Using the spin of an open shell in a 2-RDM bound: 7 electrons in 6 orbitals of CH₂=CH···H···SCH₃ with H1 1.31 Å from C2 and 1.56 Å from S

The reacting complex CH₂=CH···H···SCH₃, with H1 1.31 Å from C2 and 1.56 Å from S, in a straight line. Its heavy atoms lie in the xy plane. Bond lengths in Å: C2–C3 1.32. We keep 7 electrons in 6 atom-centred combinations of ROHF/6-31G orbitals of the doublet, and freeze the other 34. They are 1 = s(H1), 2 = sp(C2), 3 = p(S), 4 = pz(C2), 5 = pz(C3), 6 = pz(S).

H = Σ h_pq E_pq + ½ Σ (pq|rs)(E_pq E_rs − δ_qr E_ps), where E_pq = a_p†a_q + b_p†b_q, and a and b annihilate up and down electrons. Our bounds are for this finite model, defined by these rounded integrals, with h_pq = h_qp, (pq|rs) = (qp|rs) = (rs|pq) and all others zero. All energies are in millihartree.
h11 = −2358, h22 = −2310, h33 = −2127, h44 = −2108, h55 = −1625, h66 = −2057, h12 = −315, h13 = 263, h23 = 18, h45 = −125, h46 = −11, h56 = 1
(11|11) = 873, (11|22) = 455, (11|33) = 355, (11|44) = 354, (11|55) = 219, (11|66) = 299, (22|22) = 714, (22|33) = 216, (22|44) = 579, (22|55) = 313, (22|66) = 198, (33|33) = 501, (33|44) = 188, (33|55) = 143, (33|66) = 431, (44|44) = 611, (44|55) = 330, (44|66) = 176, (55|55) = 610, (55|66) = 136, (66|66) = 468
(12|12) = 11, (13|13) = 8, (14|14) = 3, (16|16) = 3, (23|23) = 2, (24|24) = 57, (25|25) = 2, (26|26) = 2, (36|36) = 29, (45|45) = 6
(11|12) = 1, (11|13) = −21, (11|23) = −12, (11|45) = −6, (11|46) = 3, (22|12) = −8, (22|13) = −2, (22|23) = −19, (22|45) = −18, (22|46) = −2, (22|56) = 1, (33|12) = −5, (33|13) = 1, (33|23) = −8, (33|45) = −1, (33|46) = −1, (44|12) = −15, (44|13) = −3, (44|23) = −13, (44|45) = −13, (44|46) = −3, (44|56) = 1, (55|12) = −6, (55|13) = −3, (55|23) = −1, (55|45) = −13, (55|46) = −1, (66|12) = −3, (66|13) = 5, (66|23) = −6, (66|45) = −1, (66|46) = −2
(12|13) = 1, (12|23) = 1, (12|45) = 1, (12|46) = 1, (13|46) = −1, (14|16) = 1, (14|26) = 1, (14|36) = −2, (15|24) = 1, (16|24) = 2, (16|26) = −1, (16|36) = 1, (23|45) = 1, (24|25) = −5, (24|34) = −3, (24|36) = −2, (26|36) = −2

How cheaply can we narrow the window on the energy E of the lowest doublet, and how much comes from its spin alone? The variational 2-RDM (two-electron reduced density matrix) lower bound, or bootstrap, is a semidefinite program. Its unknowns are the one- and two-body moments (expectation values), and it minimizes ⟨H⟩ under conditions that the true state meets. The moments that it finds, the minimizer, need not be those of any state. They can be taken real, and averaged over spin rotations and the changes of orbitals' signs that leave H unchanged. For an open shell, averaging over rotations makes the program smaller but the bound weaker. We start with the sum rules ⟨N⟩ = 7, ⟨E_pq N⟩ = 7⟨E_pq⟩ and ⟨S²⟩ = ¾, and with ⟨O†O⟩ ≥ 0 for every O that removes two electrons (the P condition), adds two (Q) or moves one (G). Our plan from the start is to take the state with Sz = S in place of the average over rotations. In the first step we compare that with some cheap conditions, and then we set a target for the gap. At each later step we try further conditions, going on to larger ones, up to a limit, if none gains much. We shortlist them by their results, and from that list keep the cheapest that meets the target, or else the cheapest that gains at least two thirds as much as the best.

For orbital 1, say, α1 = a1†a1, β1 = b1†b1, α1′ = 1 − α1, n1 = E11, m1 = 2 − n1, q1 = n1 − 1, S1 is its spin, and z1 and s1 project on zero and single occupation. A configuration lists the number of electrons in each orbital. The upper bound comes from a trial state, here the lowest doublet eigenvector, at −9496.469. Its main configurations, with their weights rounded down, are 111112 35.6%, 021112 10.8%, 201112 8.1%, 111022 7.6%, 111202 7.6%, 012112 7.2%. Numbers are computed in floating point unless they are called proved. Proved bounds are rounded outwards. Unproved energies and gains can be off by 1 in their last digit, as we round them so that they add up. Working uses the printed numbers, an expectation value given without working uses the unrounded moments, and a 0 may be a small number rounded.

Step 1. P, Q and G give −9503.734, which leaves a gap of 7.265. We show a few of the moments, rounded, in units of 10⁻⁴. We mostly pick ones that differ a lot from the trial state's, or that a test below depends on.
moment | meaning | trial state | minimizer
q4 | excess electrons in pz(C2) | 44 | −3
S1·S2 | spin correlation of s(H1) and sp(C2) | −3221 | −3298
S1·S3 | spin correlation of s(H1) and p(S) | −1713 | −1982
S2·S4 | spin correlation of sp(C2) and pz(C2) | 316 | 422
S3·S5 | spin correlation of p(S) and pz(C3) | −215 | −105
E31 | an electron from s(H1) to p(S) | −5453 | −5544
E42² | a pair from sp(C2) to pz(C2) | −58 | −165
Against the trial state, the minimizer changes the terms of H that move no electrons by −10.35. Among the others, it saves most on moving an electron from s(H1) to p(S) (−4.82).

In this step we search separately for inequalities that involve the total spin, and reserve up to two numbered tests for them, even if other kinds of test promise more. To find the other numbered tests, we scan thousands of simple inequalities and equations at the minimizer, and pick a few that it breaks, favouring short ones with a large estimated gain.

(1) Let T = S4 + S5, the spin of pz(C2) and pz(C3), and R = S − T. They must couple to spin ½, so T·S = ½(S² + T² − R²) is 0 if T² = 0, and otherwise has these ranges: T² = ¾, −¼ to ¾; T² = 2, −½ to 1. So T² − T·S ≥ 0.
⟨T·R⟩ = ⟨S1·S4 + S2·S4 + S3·S4 + S4·S6 + S1·S5 + S2·S5 + S3·S5 + S5·S6⟩ = −145 + 422 + 249 + (−5) + 114 + (−315) + (−105) + (−13) = 202
With T·S = T² + T·R, ⟨T² − T·S⟩ = ⟨−T·R⟩ = −202, which is impossible. The trial state gives 65.

(2) An odd number of electrons in s(H1), sp(C2) and p(S) leaves a net spin. With Y = q1 + q2 + q3 and T = S1 + S2 + S3, Y + 2Tz is odd, so its square is at least 1, and averaging over rotations gives 3Y² + 4T² ≥ 3.
⟨Y²⟩ = ⟨3 − s1 − s2 − s3 + 2 q1q2 + 2 q1q3 + 2 q2q3⟩ = 30000 − 5898 − 6661 − 7866 + 2(−2668) + 2(−1461) + 2(−620) = 77
⟨T²⟩ = ⟨¾ s1 + ¾ s2 + ¾ s3 + 2 S1·S2 + 2 S1·S3 + 2 S2·S3⟩ = ¾(5898) + ¾(6661) + ¾(7866) + 2(−3298) + 2(−1982) + 2(1094) ≈ 6947
⟨3Y² + 4T² − 3⟩ = 3(77) + 4(6947) − 30000 = −1981, which is impossible. The trial state gives 67.

(3) Let T = S4 + S5 + S6, the spin of pz(C2), pz(C3) and pz(S), and R = S − T. They must couple to spin ½, so T·S = ½(S² + T² − R²) is 0 if T² = 0, and otherwise has these ranges: T² = ¾, −¼ to ¾; T² = 2, −½ to 1; T² = 15/4, −¾ to 5/4. So T² − T·S ≥ 0.
⟨T·R⟩ = ⟨S1·S4 + S2·S4 + S3·S4 + S1·S5 + S2·S5 + S3·S5 + S1·S6 + S2·S6 + S3·S6⟩ = −145 + 422 + 249 + 114 + (−315) + (−105) + 6 + 8 + 0 = 234
With T·S = T² + T·R, ⟨T² − T·S⟩ = ⟨−T·R⟩ = −234, which is impossible. The trial state gives 49.

Erdahl's T1 condition is ⟨O†O + OO†⟩ ≥ 0 for any sum O of products of three annihilators. The three-body terms cancel. T2 is like T1, but for products of a creator followed by two annihilators. Braces limit O to some orbitals. Three sets in braces give the orbitals for each of O's three factors. Three-positivity is ⟨O†O⟩ ≥ 0 for every O with terms of degree one and three, with the three-body moments as new unknowns.
A condition's cost is its number of Lagrange multipliers: one for an equation or inequality, and r(r + 1)/2 for each spin block with r rows, which makes 2034 for P, Q and G. Its least eigenvalue is that of its matrix at the current minimizer, in the moments' units, with a row for each distinct product of operators. Its gain is the rise in the bound when we add it and solve again. Higher moments are chosen to make the least eigenvalue as large as possible, even where kept conditions share them.
Instead of averaging over rotations, we can take the member |ψ⟩ of the multiplet with Sz = S. Its up and down moments are then separate unknowns, the sum rules say that N↑ − 4, N↓ − 3 and S₊ = Σ a_p†b_p annihilate it, and each block has one change in Sz instead of one spin.
To search for good orbitals for a type of condition, we estimate the gains of many choices, solve with up to three of the most promising, and list the best. Other candidates may just take the orbitals of a numbered test. In all we solve with 14 conditions, and list 8.
condition | cost | least eigenvalue | gain
(2) alone | 1 | – | 1.554
(3) for every choice of orbitals | 10 | – | 0.998
(1) for every choice of orbitals | 15 | – | 0.725
T2 on {1,2,3} | 423 | −114 | 1.943
T1 on {1,4,5}{1,2,3,5}{2,3,4,5} | 796 | −202 | 4.252
T1 on {1,2,3,4,5} | 875 | −202 | 4.305
three-positivity on {1,2,3} | 1094 | −113 | 2.100
P, Q and G for Sz = S | 5772 | – | 4.681
Taking Sz = S gains most in this table, but we put a low cap on the others' cost. Adding all of T1 instead would gain 5.307 at a cost of 2695. As planned, we take Sz = S from now on, and the gap falls to 2.584. We set a target of 0.4.

Step 2.
moment | meaning | trial state | minimizer
α3 − β3 | spin density of p(S) | 7039 | 6980
α5 − β5 | spin density of pz(C3) | −503 | −429
S3·S4 | spin correlation of p(S) and pz(C2) | 211 | 90
S5·S6 | spin correlation of pz(C3) and pz(S) | −10 | −22
E46 | an electron from pz(S) to pz(C2) | 434 | 508

(4) X = β4 + β5 − β6′ takes integer values, so X(X − 1) ≥ 0.
⟨½X(X − 1)⟩ = ⟨β6′ + β4β5 − β4β6′ − β5β6′⟩ = 62 + 18 − 53 − 56 = −29, which is impossible. The trial state gives 2.7.

(5) In a doublet, the spins of sp(C2) and pz(S) are correlated equally along every axis, since S2·S6 − 3 S2z S6z has spin 2, which can't couple ½ to ½.
⟨S2·S6 − 3 S2z S6z⟩ = ⟨½ α2α6′ − ½ β2α6′ − ½ α2β6′ − a2†b6†b2a6 + ½ β2β6′⟩ = ½(8) − ½(3) − ½(51) − (−1) + ½(11) = −16.5, which is impossible.

T2′ extends T2 by letting each of its two squares add its own single annihilators, on any of the same orbitals, to O. Spin-resolved P, Q and G count only the part of O|ψ⟩ whose spin equals its Sz = M ≥ 0. With O′ = [S₊, O] and O″ = [S₊, O′], its squared norm is ⟨O†O⟩ − ⟨O′†O′⟩/(2M + 2) + ⟨O″†O″⟩/(2(2M + 2)(2M + 3)). The quadrupole sum rules say that all two-body operators of spin 2 have zero expectation in a doublet.
We solve with 14 conditions, and list 10.
condition | cost | least eigenvalue | gain
(4) alone | 1 | – | 0.134
(4) for every choice of orbitals | 20 | – | 0.134
quadrupole sum rules | 120 | – | 0.318
T1 on {1,2,3,4} | 620 | −29 | 0.513
T2 on {2,3,4,5}†{1}{2,3} | 672 | −23 | 0.170
T2′ on {1,2}†{1,2}{1,3} | 744 | −17 | 0.264
spin-resolved Q | 786 | −27 | 0.172
spin-resolved P | 786 | −36 | 0.070
T1 on {1,2}{1,4}{1,2,3,5} | 812 | −30 | 0.912
spin-resolved G | 3294 | −40 | 0.720
We keep T1 on {1,2}{1,4}{1,2,3,5}, and the gap falls to 1.672.

Step 3.
moment | meaning | trial state | minimizer
m6 | holes in pz(S) | 22 | 60
α4 − β4 | spin density of pz(C2) | 553 | 523
α5 − β5 | spin density of pz(C3) | −503 | −464
S1·S5 | spin correlation of s(H1) and pz(C3) | 147 | 181
E42² | a pair from sp(C2) to pz(C2) | −58 | −122

(6) In a doublet, the spins of s(H1) and p(S) are correlated equally along every axis, since 3 S1z S3z − S1·S3 has spin 2, which can't couple ½ to ½.
⟨3 S1z S3z − S1·S3⟩ = ⟨½ α1α3 − ½ β1α3 − ½ α1β3 + a1†b3†b1a3 + ½ β1β3⟩ = ½(2970) − ½(4456) − ½(815) + 1139 + ½(11) = −6, which is impossible.

We can ask that a few orbitals have a positive reduced density matrix, with only the electron numbers and spins that the other orbitals can complete. Its higher moments are new unknowns, shared with any other condition on those orbitals.
We solve with 19 conditions, and list 12.
condition | cost | least eigenvalue | gain
T1 on {4,5,6} | 92 | −5.4 | 0.047
quadrupole sum rules | 120 | – | 0.193
T1 on {5}{2,4}{2,3,4,5} | 194 | −4.0 | 0.064
density matrix of {1,2,3} | 218 | – | 0.215
T1 on {1,2,4,5} | 620 | −15 | 0.179
T2′ on {1,2,3}†{4,5}{4,5} | 662 | −18 | 0.146
T2 on {1,2,3,5,6}†{4,5}{4,5} | 680 | −17 | 0.164
spin-resolved P | 786 | −14 | 0.031
spin-resolved Q | 786 | −9.5 | 0.064
T2′ on {1,2,3,6}†{5}{4,5,6} | 1712 | −19 | 0.242
T1 on {1,2,5}{2,4,5}{1,3,4,5} | 2090 | −24 | 0.755
spin-resolved G | 3294 | −17 | 0.319
We keep T1 on {1,2,5}{2,4,5}{1,3,4,5}, and the gap falls to 0.917.

Step 4.
moment | meaning | trial state | minimizer
m6 | holes in pz(S) | 22 | 59
z6 | pz(S) empty | 1 | 5
α3 − β3 | spin density of p(S) | 7039 | 7014
α4 − β4 | spin density of pz(C2) | 553 | 579
E46 | an electron from pz(S) to pz(C2) | 434 | 523
Against the trial state, the minimizer changes the terms of H that move no electrons by −0.88. Among the others, it saves most on moving an electron from pz(S) to pz(C2) (−0.30), then a pair from pz(S) to p(S) (−0.17), then a pair from sp(C2) to pz(C2) (−0.15).

(7) X = α4 + α5 + β6′ − α6′ − 1 takes integer values, so X(X − 1) ≥ 0.
⟨½X(X − 1)⟩ = ⟨1 − α4 − α5 + 2 α6′ − β6′ + α4α5 − α4α6′ + α4β6′ − α5α6′ + α5β6′ − α6′β6′⟩ = 10000 − 5310 − 4735 + 2(16) − 43 + 47 − 16 + 21 − 16 + 20 − 5 = −5, which is impossible. The trial state gives 2.1.

We solve with 21 conditions, and list 12. From a long list like this one we also drop some at random, but never the best of all.
condition | cost | least eigenvalue | gain
(7) for every choice of orbitals | 60 | – | 0.016
quadrupole sum rules | 120 | – | 0.160
density matrix of {4,5,6} | 218 | – | 0.063
spin-resolved Q | 786 | −4.2 | 0.031
spin-resolved P | 786 | −10 | 0.012
density matrices of {1,2,3}, {1,2,4}, {1,2,5} and {4,5,6} | 872 | – | 0.200
T1 on {4,5}{4,5,6}{1,2,3,5,6} | 1916 | −12 | 0.225
spin-resolved G | 3294 | −11 | 0.138
T2 on {1,3,4,5,6}†{1,2,3}{1,2,3} | 3900 | −8.3 | 0.113
all of T1 | 8610 | −17 | 0.488
T2′ on {1,2,3,4,5}†{1,2,3}{1,2,4} | 13140 | −11 | 0.287
T2 on {1,2,3,4,5}†{1,2,3,4}{1,2,3,4} | 13140 | −6.5 | 0.234
We keep all of T1, and the gap falls to 0.429.

Step 5. The unit is now 10⁻⁵.
moment | meaning | trial state | minimizer
m6 | holes in pz(S) | 223 | 413
α3 − β3 | spin density of p(S) | 70395 | 70263
α6 − β6 | spin density of pz(S) | 26 | 167
S2·S5 | spin correlation of sp(C2) and pz(C3) | −3533 | −3686
E36² | a pair from pz(S) to p(S) | −526 | −796

(8) In a doublet, the spins of pz(C2) and pz(C3) are correlated equally along every axis, since S4·S5 − 3 S4z S5z has spin 2, which can't couple ½ to ½.
⟨S4·S5 − 3 S4z S5z⟩ = ⟨−½ α4α5 + ½ β4α5 + ½ α4β5 − a4†b5†b4a5 − ½ β4β5⟩ = −½(449) + ½(32098) + ½(37384) − 34455 − ½(162) = −19.5, which is impossible.

The Brillouin conditions are ⟨[H, E_pq]⟩ = 0, which holds in any eigenstate.
condition | cost | least eigenvalue | gain
Brillouin conditions | 15 | – | 0.000
quadrupole sum rules | 120 | – | 0.096
spin-resolved P | 786 | −1.2 | 0.001
spin-resolved Q | 786 | −17 | 0.023
spin-resolved G | 3294 | −32 | 0.072
T2′ on {2,3,5,6}†{1,3,5}{2,3,5} | 8790 | −42 | 0.080
T2′ on {1,2,3,4,5}†{1,2,3}{1,2,4} | 13140 | −73 | 0.134
We keep the quadrupole sum rules, and the gap falls to 0.333.

That meets the target. All three spin-resolved conditions and the quadrupole sum rules, in place of our additions, would leave 1.622. Leaving out each addition in turn would lose 0.000, 0.000, 0.424 and 0.096. So T1 on {1,2,5}{2,4,5}{1,3,4,5}, the costliest that the target can spare, could now be dropped, which would save 2090 and leave a gap of 0.333. For comparison, P, Q and G for Sz = S would leave 0.429 with all of T1 at a cost of 8610, or 0.032 with all of T2′ at a cost of 109632.

For the conditions that we kept, the Lagrange multipliers write H as a constant plus terms with nonnegative expectation values (a sum-of-squares certificate, too long to print). Rounding them and the trial state, checking in exact arithmetic and rounding the result outwards proves −9496.802 ≤ E ≤ −9496.468.
Evaluating the certificate in the trial state shows where the remaining gap is, rounded so as to add up: 0.003 in P, 0.039 in Q, 0.135 in G and 0.156 in all of T1. The other conditions have under 0.001 each.